Bounding an observable with 2-RDM conditions: 4 electrons in 4 orbitals of BeAs⁺ at 2.65 Å

BeAs⁺, with its nuclei 2.65 Å apart along z. We keep 4 electrons in 4 localized RHF/def2-SVP orbitals, and freeze the other 32. Filled in the mean field: 1 = σ(Be–As), 2 = p(As). Empty: 3 = p(Be), 4 = σ*(Be–As).

H = Σ h_pq E_pq + ½ Σ (pq|rs)(E_pq E_rs − δ_qr E_ps), where E_pq = a_p†a_q + b_p†b_q, and a and b annihilate up and down electrons. Our bounds are for this finite model, defined by these rounded integrals, with h_pq = h_qp, (pq|rs) = (qp|rs) = (rs|pq) and all others zero. All energies are in millihartree.
h11 = −1484, h22 = −1395, h33 = −1082, h44 = −1277, h14 = 101, h23 = 29
(11|11) = 361, (11|22) = 265, (11|33) = 308, (11|44) = 314, (22|22) = 380, (22|33) = 195, (22|44) = 311, (33|33) = 357, (33|44) = 249, (44|44) = 337
(12|12) = 15, (13|13) = 44, (14|14) = 78, (23|23) = 17, (24|24) = 17, (34|34) = 26
(11|14) = 22, (11|23) = 13, (22|14) = −67, (22|23) = −41, (33|14) = 70, (33|23) = 33, (44|14) = −35, (44|23) = −14
(12|13) = 13, (12|24) = −11, (12|34) = 12, (13|24) = 5, (13|34) = 33, (14|23) = 29, (24|34) = −1

We want two-sided bounds on A = d4, the probability that σ*(Be–As) is doubly occupied, in the lowest singlet. Which conditions matter for it? The variational 2-RDM (two-electron reduced density matrix) lower bound, or bootstrap, is a semidefinite program. Its unknowns are the one- and two-body moments (expectation values), and it minimizes ⟨H⟩ under conditions that the true state meets. The moments that it finds, the minimizer, need not be those of any state. They can be taken real, and averaged over spin rotations and the changes of orbitals' signs that leave H unchanged. We start with the sum rules ⟨N⟩ = 4, ⟨E_pq N⟩ = 4⟨E_pq⟩ and ⟨S²⟩ = 0, and with ⟨O†O⟩ ≥ 0 for every O that removes two electrons (the P condition), adds two (Q) or moves one (G). To bound A, we minimize ⟨A⟩ or ⟨−A⟩ instead, with the ceiling ⟨H⟩ ≤ −4010.33, which is just above the energy of CI in the configurations 2200, 1111, 2110, 0202, 0220, 2002, 1201 and 2020. We build several such CI states with the help of the exact eigenvector, and pick one with a small error. At each step we try further conditions, going on to larger ones, up to a limit, if none gains much. We shortlist them by their results, and from that list keep the cheapest that narrows the range at least nine tenths as much as the best. Tables also give the gain in the energy bound.

For orbital 1, say, α1 = a1†a1, β1 = b1†b1, α1′ = 1 − α1, n1 = E11, m1 = 2 − n1, S1 is its spin, and z1, s1 and d1 project on zero, single and double occupation. A configuration lists the number of electrons in each orbital. We compare with a trial state, here the lowest singlet eigenvector, at −4010.843. Its main configurations, with their weights rounded down, are 2200 92.0%, 1111 3.0%, 2110 2.2%, 0202 1.4%, 0220 0.46%, 2002 0.30%. Numbers are computed in floating point unless they are called proved. Proved bounds are rounded outwards. Unproved energies and gains can be off by 1 in their last digit, as we round them so that they add up. Working uses the printed numbers, an expectation value given without working uses the unrounded moments, and a 0 may be a small number rounded.

The trial state has ⟨A⟩ = 0.0178. Adding λA to H, made Hermitian, would change its energy by λ⟨A⟩ − ½χλ² to second order, with χ = 0.0703 per hartree. So actual states with a small extra energy g can shift ⟨A⟩ by about √(2χg). P, Q and G bound the energy by −4013.808, which is g = 3.478 below the ceiling, and that suggests a range of ±0.0221. Diagonalizing H + λA for all λ shows that actual singlet states within that g shift it by −0.0151 and +0.0302 at most.

Step 1. The range is 0.0051 to 0.0587, a width of 0.0536. We always look at the end that is further from the trial state's value. Here that is the upper end, the minimizer of ⟨−A⟩. We show a few of the moments, rounded, in units of 10⁻⁴. We mostly pick ones that differ a lot from the trial state's, or that A or a test below depends on.
moment | meaning | trial state | minimizer
d4 | σ*(Be–As) doubly occupied | 178 | 587
m2 | holes in p(As) | 632 | 1200
n4 | electrons in σ*(Be–As) | 689 | 1371
m1m2 | holes in σ(Be–As) times holes in p(As) | 322 | 1021
m1n3 | holes in σ(Be–As) times electrons in p(Be) | 510 | 1007
m1n4 | holes in σ(Be–As) times electrons in σ*(Be–As) | 922 | 1935
E41² | a pair from σ(Be–As) to σ*(Be–As) | −2346 | −3278
Against the trial state, the minimizer changes the terms of H that move no electrons by +17.20. Among the others, it saves most on moving a pair from σ(Be–As) to σ*(Be–As) (−7.27), then an electron from σ(Be–As) to σ*(Be–As) (−3.22), then two electrons from σ(Be–As) and p(As) to p(Be) and σ*(Be–As) (−2.28).
With K = n3 + n4 electrons excited, ⟨K(K − 1)⟩/⟨K⟩ would be 1 for double excitations alone. It is 0.84 in the trial state and 1.37 in the minimizer, whose excitations come in larger bunches.

To find the numbered tests, we scan thousands of simple inequalities at the minimizer, and pick a few that it breaks, favouring short ones with a large estimated gain.

(1) X = β3 + α4 − α1′ takes integer values, so X(X − 1) ≥ 0.
⟨½X(X − 1)⟩ = ⟨α1′ − α1′β3 − α1′α4 + β3α4⟩ = 563 − 296 − 545 + 250 = −28, which is impossible. The trial state gives 32.

(2) W = S1·S4 − S2·S4 vanishes unless σ*(Be–As) has an unpaired electron. If only orbital 1 has one too, W ≥ −¾, and if only 2 has, W ≥ −¼. If both have, W is 0 in the quartet and ±½√3 in the doublets. So, rounding down, W ≥ −⅞ s4.
⟨⅞ s4 + S1·S4 − S2·S4⟩ = ⅞(197) + (−184) − 127 ≈ −139, which is impossible. The trial state gives 17.6.

(3) An orbital that is empty or doubly occupied acts as a spin ½ (Anderson's pseudospin), which adding a pair flips. W = ¼[(n1 − 1)(n2 − 1) + (E12² + E21²)] is a product of the pseudospins of σ(Be–As) and p(As). It is ¼ or −¾ if neither is singly occupied, and otherwise 0. So W ≤ ¼(1 − s2).
⟨¼(1 − s2) − W⟩ = ⟨¼ m1 + ½ z2 − ¼ m1m2 − ½ E21²⟩ = ¼(1126) + ½(176) − ¼(1021) − ½(366) ≈ −69, which is impossible. The trial state gives 32.

Erdahl's T1 condition is ⟨O†O + OO†⟩ ≥ 0 for any sum O of products of three annihilators. The three-body terms cancel. Braces limit O to some orbitals. Three sets in braces give the orbitals for each of O's three factors. We can ask that a few orbitals have a positive reduced density matrix, with only the electron numbers and spins that the other orbitals can complete. Its higher moments are new unknowns, shared with any other condition on those orbitals. The Brillouin conditions are ⟨[H, E_pq]⟩ = 0, which holds in any eigenstate.
A condition's cost is its number of Lagrange multipliers: one for an equation or inequality, and r(r + 1)/2 for each spin block with r rows, which makes 424 for P, Q and G.
To search for good orbitals for a type of condition, we estimate the gains of many choices for the end that we look at, solve with up to three of the most promising, and list the best for that end. Other candidates may just take the orbitals of a numbered test. In all we solve with 12 conditions, and list 9.
condition | cost | energy gain | least ⟨A⟩ | greatest ⟨A⟩ | width
(1) alone | 1 | 0.027 | 0.0051 | 0.0576 | 0.0525
(2) alone | 1 | 0.027 | 0.0051 | 0.0560 | 0.0509
(3) alone | 1 | 0.237 | 0.0052 | 0.0572 | 0.0520
Brillouin conditions | 6 | 0.000 | 0.0051 | 0.0587 | 0.0536
(1) for every choice of orbitals | 12 | 0.029 | 0.0051 | 0.0576 | 0.0525
density matrix of {1,2} | 15 | 0.243 | 0.0052 | 0.0572 | 0.0520
(2) for every choice of orbitals | 24 | 0.414 | 0.0053 | 0.0552 | 0.0499
T1 on {1}{1,4}{2,3} | 24 | 0.737 | 0.0059 | 0.0493 | 0.0434
T1 on {1,3,4} | 37 | 0.953 | 0.0058 | 0.0521 | 0.0463
The Brillouin conditions close 0% of the energy gap, and 0% of the range. We keep T1 on {1}{1,4}{2,3}.

Step 2. We look at the upper end, the minimizer of ⟨−A⟩.
moment | meaning | trial state | minimizer
d4 | σ*(Be–As) doubly occupied | 178 | 493
m2 | holes in p(As) | 632 | 1088
n4 | electrons in σ*(Be–As) | 689 | 1298
m1m2 | holes in σ(Be–As) times holes in p(As) | 322 | 902
E41² | a pair from σ(Be–As) to σ*(Be–As) | −2346 | −3345
⟨K(K − 1)⟩/⟨K⟩ is 1.29, against 0.84 in the trial state.

(4) The spin of p(As) can couple to σ*(Be–As) only while that holds one electron, and S2·S4 is −¾ in a singlet and ¼ in a triplet. So S2·S4 ≤ ¼ s4.
⟨¼ s4 − S2·S4⟩ = ¼(312) − 84 = −6, which is impossible. The trial state gives 10.8.

T2 is like T1, but for products of a creator followed by two annihilators.
(5) This tests the amplitude for moving a pair from σ(Be–As) to p(As) with the T2 operators u = b1†a2a3, v = b2†a1a3 and w = b3†a1a2, writing (u,v) for ⟨u†v + vu†⟩.
(u,u) = ⟨β1′α2α3 + β1α2′α3′⟩ = ⟨α2′ − β1′α2′ + β1′α3 − α2′α3⟩ = 544 − 275 + 245 − 443 = 71
(v,v) = ⟨α1β2′α3 + α1′β2α3′⟩ = ⟨α1′ − α1′β2′ − α1′α3 + β2′α3⟩ = 571 − 275 − 199 + 96 = 193
(w,w) = ⟨α1α2β3′ + α1′α2′β3⟩ = ⟨1 − α1′ − α2′ − β3 + α1′α2′ + α1′β3 + α2′β3⟩ = 10000 − 571 − 544 − 466 + 176 + 245 + 96 = 8936
(u,v) = ⟨−a2†b2†b1a1⟩ = −196
(u,w) = ⟨a3†b3†b1a1⟩ = −770
(v,w) = ⟨−a3†b3†b2a2⟩ = 335
For O = 16u + 10v + w, (O,O) = 256(71) + 100(193) + 8936 + 320(−196) + 32(−770) + 20(335) = −34248, which is impossible. The trial state gives 3289.

T2′ extends T2 by letting each of its two squares add its own single annihilators, on any of the same orbitals, to O. Doublet or quartet limits O to that spin.
We solve with 11 conditions, and list 7.
condition | cost | energy gain | least ⟨A⟩ | greatest ⟨A⟩ | width
(4) alone | 1 | 0.000 | 0.0059 | 0.0493 | 0.0434
quartet T2 on {1,2} | 3 | 0.000 | 0.0059 | 0.0493 | 0.0434
Brillouin conditions | 6 | 0.000 | 0.0059 | 0.0492 | 0.0433
(4) for every choice of orbitals | 12 | 0.000 | 0.0059 | 0.0493 | 0.0434
quartet T2 on {1,2}†{1,3}{2,3} | 21 | 0.321 | 0.0059 | 0.0465 | 0.0406
(5) for every choice of orbitals | 24 | 0.664 | 0.0060 | 0.0445 | 0.0385
T2′ on {1,2}†{2}{1,2} | 58 | 0.019 | 0.0059 | 0.0487 | 0.0428
We keep (5) for every choice of orbitals.

Step 3. We look at the upper end, the minimizer of ⟨−A⟩.
moment | meaning | trial state | minimizer
d4 | σ*(Be–As) doubly occupied | 178 | 445
n4 | electrons in σ*(Be–As) | 689 | 1202
z1 | σ(Be–As) empty | 194 | 364
m1n4 | holes in σ(Be–As) times electrons in σ*(Be–As) | 922 | 1727
E41² | a pair from σ(Be–As) to σ*(Be–As) | −2346 | −3225
⟨K(K − 1)⟩/⟨K⟩ is 1.19, against 0.84 in the trial state.

(6) This tests the amplitude for moving two electrons from p(As) and p(Be) to σ(Be–As) and σ*(Be–As) with the T2 operators u = b1†a1a2, v = b3†a1a4 and w = b1†a2a4.
(u,u) = ⟨α1β1′α2 + α1′β1α2′⟩ = ⟨β1′ − α1′β1′ + α1′α2′ − β1′α2′⟩ = 532 − 364 + 131 − 209 = 90
(v,v) = ⟨α1β3′α4 + α1′β3α4′⟩ = ⟨α4 + α1′β3 − α1′α4 − β3α4⟩ = 601 + 207 − 497 − 200 = 111
(w,w) = ⟨β1′α2α4 + β1α2′α4′⟩ = ⟨α2′ − β1′α2′ + β1′α4 − α2′α4⟩ = 465 − 209 + 366 − 235 = 387
(u,v) = ⟨−a4†b1†b3a2⟩ = 107
(u,w) = ⟨−a4†a1β1′ + a4†a1α2′⟩ = −89 + (−72) = −161
(v,w) = ⟨−a2†b3†b1a1⟩ = −30
For O = 3u − 2v + w, (O,O) = 9(90) + 4(111) + 387 − 12(107) + 6(−161) − 4(−30) = −489, which is impossible. The trial state gives 80.

The stability condition is ⟨[O†, [H, O]]⟩ ≥ 0 for every combination O of the E_pq, which keeps N and S and so can't lower the energy.
We solve with 15 conditions, and list 10.
condition | cost | energy gain | least ⟨A⟩ | greatest ⟨A⟩ | width
(6) alone | 1 | 0.055 | 0.0060 | 0.0439 | 0.0379
Brillouin conditions | 6 | 0.005 | 0.0060 | 0.0443 | 0.0383
(6) with any coefficients | 6 | 0.072 | 0.0061 | 0.0438 | 0.0377
quartet T2 on {1,3}†{1,4}{2,4} | 21 | 0.072 | 0.0061 | 0.0438 | 0.0377
T2 on {1,2} | 39 | 0.000 | 0.0060 | 0.0445 | 0.0385
T1 on {1,4}{1,4}{2,3,4} | 58 | 0.186 | 0.0064 | 0.0435 | 0.0371
stability condition | 136 | 0.000 | 0.0060 | 0.0445 | 0.0385
density matrices of {1,2,3} and {1,3,4} | 156 | 0.949 | 0.0081 | 0.0346 | 0.0265
all of T1 | 220 | 0.813 | 0.0080 | 0.0360 | 0.0280
T2′ on {1,3,4}†{4}{1,2} | 231 | 0.025 | 0.0061 | 0.0441 | 0.0380
We keep the density matrices of {1,2,3} and {1,3,4}.

Step 4. We look at the upper end, the minimizer of ⟨−A⟩.
moment | meaning | trial state | minimizer
d4 | σ*(Be–As) doubly occupied | 178 | 346
n4 | electrons in σ*(Be–As) | 689 | 1025
m1n4 | holes in σ(Be–As) times electrons in σ*(Be–As) | 922 | 1374
m2n4 | holes in p(As) times electrons in σ*(Be–As) | 444 | 705
E41² | a pair from σ(Be–As) to σ*(Be–As) | −2346 | −3042

(7) This tests the amplitude for moving two electrons from p(As) and p(Be) to σ(Be–As) and σ*(Be–As) with the T1 operators u = a1a2b4, v = a2b2a3 and w = a2a4b4.
(u,u) = ⟨α1α2β4 + α1′α2′β4′⟩ = ⟨β4 + α1′α2′ − α1′β4 − α2′β4⟩ = 512 + 55 − 275 − 197 = 95
(v,v) = ⟨α2β2α3 + α2′β2′α3′⟩ = ⟨α3 + α2′β2′ − α2′α3 − β2′α3⟩ = 355 + 120 − 296 − 49 = 130
(w,w) = ⟨α2α4β4 + α2′α4′β4′⟩ = ⟨α2′ − α2′α4 − α2′β4 + α4β4⟩ = 397 − 155 − 197 + 346 = 391
(u,v) = ⟨a1†b4†b2a3⟩ = −114
(u,w) = ⟨a4†a1α2′ − a4†a1β4⟩ = −63 − 86 = −149
(v,w) = ⟨−a4†b4†b2a3⟩ = 86
For O = 8u + 5v + 2w, (O,O) = 64(95) + 25(130) + 4(391) + 80(−114) + 32(−149) + 20(86) = −1274, which is impossible. The trial state gives 170.

A triangle inequality says that the probabilities of an occupation pattern on three spin orbitals and of its opposite have a nonnegative sum.
We solve with 25 conditions, and list 10. From a long list like this one we also drop some at random, but never the best of all for that end.
condition | cost | energy gain | least ⟨A⟩ | greatest ⟨A⟩ | width
Brillouin conditions | 6 | 0.016 | 0.0081 | 0.0342 | 0.0261
(7) with any coefficients | 6 | 0.070 | 0.0083 | 0.0341 | 0.0258
quartet T2 on {2,4}†{1,2,4}{2,3,4} | 78 | 0.145 | 0.0087 | 0.0336 | 0.0249
T1 on {1,2}{2,4}{3,4} | 88 | 0.129 | 0.0087 | 0.0339 | 0.0252
all triangle inequalities | 112 | 0.000 | 0.0081 | 0.0346 | 0.0265
T2 on {1,3}†{1,4}{2,4} | 126 | 0.025 | 0.0081 | 0.0340 | 0.0259
all of T1 | 220 | 0.222 | 0.0089 | 0.0315 | 0.0226
quartet T2 | 300 | 0.222 | 0.0089 | 0.0315 | 0.0226
T2′ on {2,3,4} | 606 | 0.025 | 0.0082 | 0.0344 | 0.0262
all of T2 | 2380 | 0.544 | 0.0102 | 0.0286 | 0.0184
We keep all of T2.

For comparison, we add whole conditions to P, Q and G in place of ours.
condition | cost | energy gap | width | width with the Brillouin conditions too
all of T1 | 220 | 0.751 | 0.0280 | 0.0279
all of T2′ | 2928 | 0.110 | 0.0193 | 0.0193

For the conditions that we kept, the Lagrange multipliers write A and −A as constants plus terms with nonnegative expectation values (sum-of-squares certificates, too long to print). Rounding them and the trial state, checking in exact arithmetic and rounding the result outwards proves 0.0101 ≤ ⟨A⟩ ≤ 0.0287.